Two atoms in a one-dimensional trap with a point barrier

Atoms A and B of masses 1 and 2 move on a continuous line, each in a harmonic trap with ħ = ω = 1, at whose centre sits a fixed point barrier C. Pairs repel by gδ(x − x′), with g(AB) = 1, g(AC) = 5 and g(BC) = 10. E is the third level of odd parity.

Bounds are rounded outwards (lower ones down, upper ones up). Gaps come from the printed numbers.

In mass-scaled coordinates this is a plane oscillator, where a pair of reduced mass μ makes a δ line of strength γ = g√μ: 1√(2/3) = 0.81650 for AB, 5√1 = 5.0000 for AC and 10√2 = 14.142 for BC. Each ordering fills a wedge of angle φ, with cos²φ = (2/3) × 1/1² = 2/3 (35.264°) for BAC, cos²φ = (2/3) × 2/2² = 1/3 (54.736°) for ABC and φ = 90° for ACB. Free levels are 2, 2, 4, 4, 4, 4, 6, 6, …, and hard cores on all three pairs give 3 + 180°/90.000° in ACB, so 4 ≤ E ≤ 5.

Weinstein weakens each line by letting it act on only n Hermite modes. With G their free resolvent, each negative eigenvalue of 1/γ + G(ε) is a level lifted above ε. One mode for each line lifts this level by less than 0.01.

Rayleigh–Ritz with polynomials in each wedge's polar coordinates gives upper bounds. Gaps are relative to the shift from 4, about 0.744.
n | trial functions | lower | upper | gap | time
1 | hard cores | 4.00 | 5.00 | 134% | 0.12 s
2 | hard cores | 4.74 | 5.00 | 35% | 0.13 s
4 | 60 | 4.74444 | 4.74495 | 0.069% | 0.16 s
8 | 126 | 4.7444864 | 4.7444937 | 0.00098% | 0.27 s
16 | 270 | 4.74449163 | 4.74449258 | 0.00013% | 0.55 s
So 4.74449163 ≤ E ≤ 4.74449258. Eight modes give 4.700 without AB (whose trial ⟨V⟩ is 0.020), 4.019 without AC (whose trial ⟨V⟩ is 0.243) and 4.073 without BC (whose trial ⟨V⟩ is 0.006).

The same methods enclose the other low levels of this symmetry.
level | free | bounds (lower at n = 8) | all cores hard
lowest | 2 | [2.855388, 2.855390] | 1 + 180°/90.000° ≈ 3.000 in ACB
second | 2 | [3.343357, 3.343415] | 1 + 180°/54.736° ≈ 4.289 in ABC
fourth | 4 | [4.835272, 4.835276] | 1 + 360°/90.000° ≈ 5.000 in ACB
fifth | 4 | [5.029889, 5.029895] | 1 + 180°/35.264° ≈ 6.104 in BAC
sixth | 4 | [5.29155, 5.29179] | 3 + 180°/54.736° ≈ 6.289 in ABC

Scaling all couplings:
g(AB), g(AC), g(BC) | lower at n = 16 | upper
0.1, 0.5, 1 | 4.1427824 | 4.1427825
0.5, 2.5, 5 | 4.5315727 | 4.5315736
2, 10, 20 | 4.8834744 | 4.8834750
10, 50, 100 | 4.9788894 | 4.9788897